Choosing moments to bound the energy of a 10-site piece of the triangular lattice in the attractive Hubbard model

The sites, with one orbital each, lie on a triangular grid:

               1
 2   3   4   5   6
   7   8   9
    10

The 16 nearest-neighbour bonds are 2–3–4–5–6, 7–8–9, 1–5, 1–6, 2–7, 3–7, 3–8, 4–8, 4–9, 5–9, 7–10 and 8–10. The Hamiltonian is H = −t Σ hᵢⱼ + U Σ nᵢ↑nᵢ↓, where hᵢⱼ = Σσ (c†ᵢσ cⱼσ + h.c.) hops along a bond. Here t = 1 and U = −2, so energies are in units of t.

E₀ is the lowest energy of this finite lattice model with 12 electrons. Which of 12 families of constraints raise a lower bound on it most cheaply?

Bounds are rounded outwards (lower ones down, upper ones up). Unless stated otherwise, gaps and percentages come from the printed numbers.

The one-electron levels are −3.609, −2.335, −1.178, −0.627, 0.452, 1 (twice), 1.427, 1.836 and 2.034, so 12 free electrons leave an open shell, with two in the two orbitals at 1, at a total of −12.59. With the interaction, the best determinant found gives E₀ ≤ −20.6290, and a Lanczos vector of spin 0 over 44,100 determinants gives E₀ ≤ −21.0579. Their difference, 0.4289, serves as the correlation energy.

A ground state makes the matrix ⟨A†B⟩ positive semidefinite for A, B in any list of operators, and has ⟨A†(Σnᵢ − 12)⟩ = 0, so the least ⟨H⟩ under these conditions is a lower bound. The first list has 1, cᵢσ, nᵢ, nᵢ↑nᵢ↓, cᵢ↑cᵢ↓, the spins Sᵢ and their adjoints. Averaging over spin rotations and the symmetry (1↔6) leaves 276 unknown moments, and the bound is −24.5926, which up to rounding is the free value plus U for six pairs. No state has the optimal moments found. They make site 7 empty, single and double with probabilities p₀ = 0.580, p₁ = 0.000 and p₂ = 0.420, for which Cauchy–Schwarz limits √(⟨h₂₇⟩² + ⟨h₃₇⟩² + ⟨h₇₈⟩² + ⟨h₇,₁₀⟩²) to √(8p₁)(√p₀ + √p₂) = 0.00, yet they have √(1.283² + 0.482² + 0.599² + 1.196²) = 1.92.

At site 9 the equations of motion are
  [c₉↑, H] = −c₄↑ − c₅↑ − c₈↑ − 2n₉↓c₉↑,
  [n₉↓c₉↑, H] = −2n₉↓c₉↑ − (n₉↓c₄↑ − S⁻₉c₄↓ + c†₄↓c₉↑c₉↓) − (n₉↓c₅↑ − S⁻₉c₅↓ + c†₅↓c₉↑c₉↓) − (n₉↓c₈↑ − S⁻₉c₈↓ + c†₈↓c₉↑c₉↓).
They suggest some of these 12 candidates, each taken together with adjoints, spin-rotated images and i ↔ j:
- Hubbard operators: nᵢ↓cᵢ↑ on the 10 sites
- hops: Σσ c†ᵢσ cⱼσ on the 16 bonds
- singlet pairs: cᵢ↑cⱼ↓ − cᵢ↓cⱼ↑ on the 16 bonds
- spin-dressed electrons: Sᶻᵢcⱼ↑ + S⁻ᵢcⱼ↓ on the 16 bonds
- charge-dressed electrons: nᵢcⱼ↑ on the 16 bonds
- pair-dressed holes: c†ⱼ↓cᵢ↑cᵢ↓ on the 16 bonds
- spin-3/2 operators: S⁺ᵢcⱼ↓ on the 16 bonds
- spin twists: Sᵢ×Sⱼ on the 16 bonds
- distant charge dressings: nᵢcₖ↑ on the 15 pairs i, k two bonds apart
- distant hops: c†ᵢσ cₖσ′ on the 15 pairs i, k two bonds apart
- two-site density matrices: ρ ⪰ 0 on the 16 bonds
- three-site density matrices: ρ ⪰ 0 on the 27 connected triples

Each round tries every candidate left. The table gives the share of the remaining gap that it closes, and in brackets the moments that it adds. Of those that close at least 2% and a third of the round's largest share, the best per added moment is kept. A row ends when its family is kept, and too large means over 3500 moments. Nothing tried in round 5 reaches 2%, so we stop there. Figures for sets whose bounds aren't printed use unrounded values.

candidate | round 1 | round 2 | round 3 | round 4 | round 5
Hubbard operators | 83% (110)
hops | 40% (442) | 0% (413) | 0.1% (337) | 0% (299) | too large
singlet pairs | 0% (242) | 0% (213) | 0% (213) | 0.3% (157) | too large
spin-dressed electrons | 47% (610) | 38% (733) | 38% (1203) | too large | too large
charge-dressed electrons | 0% (587) | 47% (710)
pair-dressed holes | 0% (558) | 21% (735) | 52% (1203)
spin-3/2 operators | 0% (501) | 0% (471) | 0% (433) | 0% (433) | too large
spin twists | 0% (93) | 0% (93) | 0% (93) | 0% (93) | 0.1% (55)
distant charge dressings | 0% (509) | 6% (644) | 27% (836) | too large | too large
distant hops | 14% (580) | 0% (554) | 0.1% (472) | 0.1% (472) | too large
two-site density matrices | 29% (44) | 14% (0) | 6% (0) | 0% (0) | 0% (0)
three-site density matrices | 66% (1757) | 31% (1674) | 18% (1390) | 10% (1095)

round | added | moments | largest block | seconds for the kept set | E₀ ≥ | gap/correlation energy
1 | Hubbard operators | 386 | 18 | 0.1 | −21.6661 | 142%
2 | charge-dressed electrons | 1096 | 47 | 0.8 | −21.3795 | 75%
3 | pair-dressed holes | 2299 | 76 | 5.0 | −21.2135 | 36%
4 | three-site density matrices | 3394 | 76 | 17 | −21.1982 | 33%

The charge-dressed electrons work together with the Hubbard operators: they raise the bound by under 0.001 in round 1, but by 0.2866 in round 2. Once the Hubbard operators are in, the gain from three-site density matrices falls from 2.324 to 0.187. Leaving one family out of the final set multiplies its gap by 4.5 (Hubbard operators), 1.87 (charge-dressed electrons), 1.87 (pair-dressed holes) and 1.11 (three-site density matrices).

Here are some uncertified moments of the optima found, beside the symmetry-averaged trial state's. Spin correlations are left out where the energy needn't fix them yet.

moment | round 1 | round 2 | round 4 | trial state
⟨n₁⟩ | 1.419 | 1.578 | 1.621 | 1.755
⟨n₂⟩ | 1.515 | 1.471 | 1.511 | 1.552
⟨n₃⟩ | 1.158 | 1.138 | 1.156 | 1.189
⟨n₄⟩ | 1.052 | 1.002 | 0.966 | 0.891
⟨n₅⟩ | 0.969 | 0.930 | 0.903 | 0.815
⟨n₁↑n₁↓⟩ | 0.645 | 0.728 | 0.748 | 0.826
⟨n₂↑n₂↓⟩ | 0.655 | 0.622 | 0.635 | 0.651
⟨n₃↑n₃↓⟩ | 0.432 | 0.404 | 0.406 | 0.414
⟨n₄↑n₄↓⟩ | 0.391 | 0.342 | 0.311 | 0.258
⟨n₅↑n₅↓⟩ | 0.346 | 0.311 | 0.288 | 0.236
⟨h₁₅⟩ | 0.746 | 0.740 | 0.736 | 0.764
⟨h₁₆⟩ | 0.578 | 0.263 | 0.188 | −0.056
⟨h₂₃⟩ | 0.612 | 0.608 | 0.567 | 0.521
⟨h₂₇⟩ | 0.975 | 1.052 | 1.051 | 1.065
⟨h₃₄⟩ | 1.029 | 1.070 | 1.088 | 1.117
⟨S₁·S₅⟩ | – | – | −0.053 | −0.052
⟨S₁·S₆⟩ | – | – | −0.026 | −0.008
⟨S₂·S₃⟩ | – | – | −0.043 | −0.032
⟨S₂·S₇⟩ | – | – | −0.090 | −0.086

The mean occupations per one-electron orbital, each rounded on its own, are:

level | round 1 | round 2 | round 4 | trial state
−3.609 | 1.994 | 1.986 | 1.982 | 1.980
−2.335 | 1.989 | 1.977 | 1.974 | 1.970
−1.178 | 1.975 | 1.961 | 1.960 | 1.958
−0.627 | 1.964 | 1.944 | 1.950 | 1.948
0.452 | 1.719 | 1.740 | 1.804 | 1.838
1.000 | 0.957 | 1.076 | 1.036 | 1.040
1.427 | 0.256 | 0.146 | 0.135 | 0.105
1.836 | 0.113 | 0.065 | 0.072 | 0.064
2.034 | 0.076 | 0.031 | 0.052 | 0.056

With the multipliers checked in interval arithmetic, the families kept give −21.1982 ≤ E₀ ≤ −21.0579. For other values of U, here is the bracket with the first list and Hubbard operators, and the share of it that one more family closes. Families that would need 1800 moments or more in the original model are left out.

U | −8 | 1 | 2 | 4 | 8 | 16
E₀ ≤ | −52.090 | −9.236 | −6.138 | −0.639 | 8.680 | 25.527
E₀ ≥ | −53.415 | −9.610 | −6.972 | −2.250 | 6.337 | 22.721
hops | 0% | 0% | 0% | 0% | 0% | 0%
singlet pairs | 0% | <0.1% | 0% | 0% | 0% | 0%
spin-dressed electrons | 18% | 68% | 66% | 65% | 68% | 69%
charge-dressed electrons | 57% | 37% | 31% | 30% | 37% | 44%
pair-dressed holes | 24% | 11% | 6% | 4% | 3% | 2%
spin-3/2 operators | 0% | 0% | 0% | 0% | 0% | 0%
spin twists | 0% | 0% | 0% | 0% | 0% | 0%
distant charge dressings | 6% | 5% | 2% | 1% | 1% | 1%
distant hops | 0% | 0% | 0% | 0% | 0% | 0%
two-site density matrices | 8% | 22% | 20% | 24% | 34% | 43%